The saturation field of the spin-(½, 5/2) Heisenberg sawtooth chain

Each cell n ∈ ℤ has spins aₙ and bₙ of lengths ½ and 5/2 (ħ = 1), and

H = H₀ − h Sᶻ_total, with H₀ = Σₙ [aₙ·bₙ + bₙ·aₙ₊₁ + 0.5 aₙ·aₙ₊₁].

Bracket h_sat, the least h at which the polarized state is a ground state.

Upper bounds are rounded up, after adding a tiny safety margin.

The polarized state has ⟨H₀⟩ = 2 × 5/4 + 0.5 × 1/4 = 2.625 per cell. A magnon (one spin lowered by a step) of momentum k costs an eigenvalue of h + T, where the Hermitian matrix T has

T_aa = −5.5 + 0.5 cos k, T_bb = −1, T_ab = 0.5√5 (1 + e^(−ik)).

With u = cos k, det(h + T) = (h − 6)(h + 0.5u − 0.5). The largest root in h is the same at every k (a flat band). Below it a magnon lowers the energy, so h_sat ≥ h₁ = 6.

For each spin let ν = s − Sᶻ and β = S⁺/√(2s). Then, summing the quadratic form over sites, H = const + β†(h + T)β + V, with

V = Σₙ [ν(aₙ)ν(bₙ) + ν(bₙ)ν(aₙ₊₁) + 0.5 ν(aₙ)ν(aₙ₊₁) + (h − 1) ν(bₙ)(ν(bₙ) − 1)/5].

At h = 6, with |A|² = A†A, β†(h + T)β = Σₙ [(1/4) |a⁺ₙ + 2b⁺ₙ + a⁺ₙ₊₁|²]. Every part is nonnegative at h₁, so h_sat = h₁ exactly.

For comparison, H is the sum of the translates of

K = a₁·b₁ + b₁·a₂ + (1/2) a₁·a₂ − h[(1/2) (aᶻ₁ + aᶻ₂) + bᶻ₁],

whose polarized state lies below all its states with 1, 2, 3 and 4 magnons beyond h ≈ 6.00000, 5.475, 2.632 and 1.714 respectively (no larger number needs more than the highest of these), so h_sat ≤ 6.00001.

With coupling g on aₙ·aₙ₊₁, the cluster b₁…b₃ confirms each h₁ as h_sat to 0.00001:

g | h₁ | reached at
−0.5 | 6 | k = 0
0.25 | 6 | k = 0
0.75 | 6.5 | k = π
1 | 7 | k = π
1.5 | 8 | k = π
2 | 9 | k = π